A bound from hypervirial identities for a sextic potential in two dimensions

A particle in two dimensions has H = −∇² + V with V = 4r⁶ − r⁴/2 + r² (ħ²/2m = 1). E₀ is its lowest energy with angular momentum ℓ = 1. Bound E₀ from below using only the relations between the moments of an eigenstate.

Bounds are rounded outwards (lower ones down, upper ones up). Gaps and percentages come from the rounded numbers as printed.

Writing ψ = re^(iθ)f(r) makes f a radial function in 4 dimensions, with ∇²f = f″ + 3f′/r and weight r³.

In an eigenstate the commutator of H with rⁿ⁺¹ d/dr averages to zero. Eliminating f′² by the equation of motion leaves E⟨rⁿ⟩ = ⟨rⁿV + rⁿ⁺¹V′/(2n + 2)⟩ − (n(n − 2)(n + 2)/(4(n + 1)))⟨rⁿ⁻²⟩. A combination of these reads E⟨w⟩ = ⟨wU⟩, and if its weight w(r) is positive then E ≥ inf U.

Here
  n = 2: E⟨r²⟩ = ⟨8r⁸ − 5r⁶/6 + 4r⁴/3⟩
  n = 4: E⟨r⁴⟩ = ⟨32r¹⁰/5 − 7r⁸/10 + 6r⁶/5 − 12r²/5⟩
  n = 6: E⟨r⁶⟩ = ⟨40r¹²/7 − 9r¹⁰/14 + 8r⁸/7 − 48r⁴/7⟩
The weight w = r⁶ − 2r⁴ + 3r²/2 = r²(r² − 1)² + r²/2 gives wU = 40r¹²/7 − 941r¹⁰/70 + 509r⁸/35 − 73r⁶/20 − 34r⁴/7 + 24r²/5, and
  (2r⁴ − 4r² + 3)(U − 19/6) = 80r¹⁰/7 − 941r⁸/35 + 1018r⁶/35 − 409r⁴/30 + 62r²/21 + 1/10 = (r² − 2/3)²[(r² − 3/4)²(80r²/7 + 2/5) + 107r⁴/21 + 417r²/280] + 139r⁶/120 + 8131r⁴/7560 ≥ 0
so E₀ ≥ 19/6 > 3.16.

Upper bound. The mean energy of any trial state is at least E₀. The state f = e^(−ar²/2) has ⟨rⁿ⁺²⟩/⟨rⁿ⟩ = (n + 4)/(2a), and kinetic energy 2a. So ⟨H⟩ = 2a + 96/a³ − 3/a² + 2/a, which has a minimum near a = 3.47, and a = 7/2 gives E₀ ≤ 7 + 768/343 − 12/49 + 4/7 = 3281/343 < 9.57.

A more flexible state does better. Take f = (1 + 2r²)φ with φ = e^(−5r²/2), so that f′/φ = −10r³ − r. Averaging over the normalized φ², ⟨rⁿ⁺²⟩/⟨rⁿ⟩ = (n + 4)/10, so ⟨r²⟩ = 2/5, ⟨r⁴⟩ = 6/25, ⟨r⁶⟩ = 24/125, ⟨r⁸⟩ = 24/125 and ⟨r¹⁰⟩ = 144/625. Then
  norm = ⟨4r⁴ + 4r² + 1⟩ = 24/25 + 8/5 + 1 = 89/25
  kinetic = ⟨100r⁶ + 20r⁴ + r²⟩ = 96/5 + 24/5 + 2/5 = 122/5
  potential = ⟨16r¹⁰ + 14r⁸ + 6r⁶ + 7r⁴/2 + r²⟩ = 2304/625 + 336/125 + 144/125 + 21/25 + 2/5 = 5479/625
and E₀ ≤ (122/5 + 5479/625)/(89/25) = 20729/2225 < 9.32.

So 3.16 ≤ E₀ ≤ 9.32, a gap of 67% of the height above the bottom of the well. Numerically (uncertified) E₀ ≈ 9.262. On the same scale the lower bound misses it by 66%, and the upper bounds 9.57 and 9.32 by 3.3% and 0.63%.